A bulk donor with Rashba coupling, in an in-plane Zeeman field

In effective atomic units, H = ½p² + 0.6(σ_xp_y − σ_yp_x) − 0.2σ_x − 1/r, with Pauli matrices σ. Enclose E, the second level with even parity under x → −x combined with σ_x and even parity in z, in the 3D continuum.

Bounds are rounded outwards (lower ones down, upper ones up). Gaps and percentages come from the printed numbers.

Without the attraction, H₀ has the lowest band ½p² − √((0.6p_y − 0.2)² + (0.6p_x)²). At its minimum the spin lies along the field, and the energy is E₀ = −0.6²/2 − 0.2 = −0.38. Below, a label (m, spin) stands for its normalized projection on the mirror sector, so that m = 0 with ↑ has the spinor (|↑⟩ + |↓⟩)/√2.

Giving 0.225p² to the attraction puts its second level in this sector, n = 2, at −0.125/0.45. Then the band of H₀ − 0.225p² starts at −0.6²/1.1 − 0.2 = −29/55. Together, E ≥ −0.8051.

To prove E ≥ ε, show that H − ε has at most one negative eigenvalue. For a share t of the kinetic energy, write H − ε = [t(p² + λ²)/2 − 1/r] + W. The bracket is diagonal in the Sturmians, which are Coulomb functions with the common exponent λ and ⟨1/r⟩ = 1. Its entries are tλn − 1, with n = radial nodes + ℓ + 1, so only the first few are negative. If W ≥ 0, then W ≥ WP(PWP)⁻¹PW for any projector P (Aronszajn), and with P on a few Sturmians that leaves a finite matrix.

Now P takes all Sturmians with n ≤ N. The upper bound is Rayleigh–Ritz's in the same shells, with its own λ, and both are checked in interval arithmetic.
N | functions | λ | t | lower | upper | gap/binding | seconds, given λ
2 | 4 | 1.1 | 0.35 | −0.69 | −0.32 | 2.2 | 0.009
3 | 10 | 1.1 | 0.28 | −0.620 | −0.482 | 0.81 | 0.009
5 | 35 | 0.8 | 0.305 | −0.5574 | −0.5423 | 0.089 | 0.02
7 | 84 | 0.8 | 0.295 | −0.55005 | −0.54882 | 0.0073 | 0.03
10 | 220 | 0.8 | 0.29 | −0.5494753 | −0.549454 | 1.3e-4 | 0.06
14 | 560 | 0.8 | 0.29 | −0.549465760 | −0.549465699 | 3.6e-7 | 0.5
The binding energy obeys 0.169465699 ≤ E₀ − E ≤ 0.169465760, and relative gaps use its lower end. The earlier lower bound falls short of the best upper one by 151% (shared kinetic energy).

Keeping only the lowest angular momenta, at N = 10 and the same λ, with t searched afresh:
max ℓ | its weight in ψ at N = 14 (uncertified) | lower | upper
0 | 0.0419 | −0.89 | −0.32
1 | 0.2846 | −0.70 | −0.482
2 | 0.4149 | −0.612 | −0.515
3 | 0.1827 | −0.569 | −0.535
4 | 0.0561 | −0.5554 | −0.5453

The best Ritz function's moments (uncertified) are ⟨1/r⟩ ≈ 0.325, ⟨r⟩ ≈ 4.16, ⟨σ_xp_y − σ_yp_x⟩ ≈ −0.736 and ⟨σ_x⟩ ≈ 0.831.

Other levels, bounded the same way:
sector | level | lower | upper | level − E ≥ | ≤
odd mirror parity, even in z | 1 | −0.69831 | −0.69829 | −0.14885 | −0.14882
even mirror parity, odd in z | 1 | −0.52608 | −0.52607 | 0.02338 | 0.02340
odd mirror parity, odd in z | 1 | −0.46255 | −0.46238 | 0.08691 | 0.08709
even mirror parity, even in z | 1 | −0.95988 | −0.95987 | −0.41042 | −0.41040

Varying a factor on the coupling:
factor | E₀ | binding at least | at most
0.3 | −0.2162 | 0.12902 | 0.12903
0.7 | −0.2882 | 0.14742 | 0.14743
1 | −0.38 | 0.16946 | 0.16947
1.4 | −0.5528 | 0.20472 | 0.20475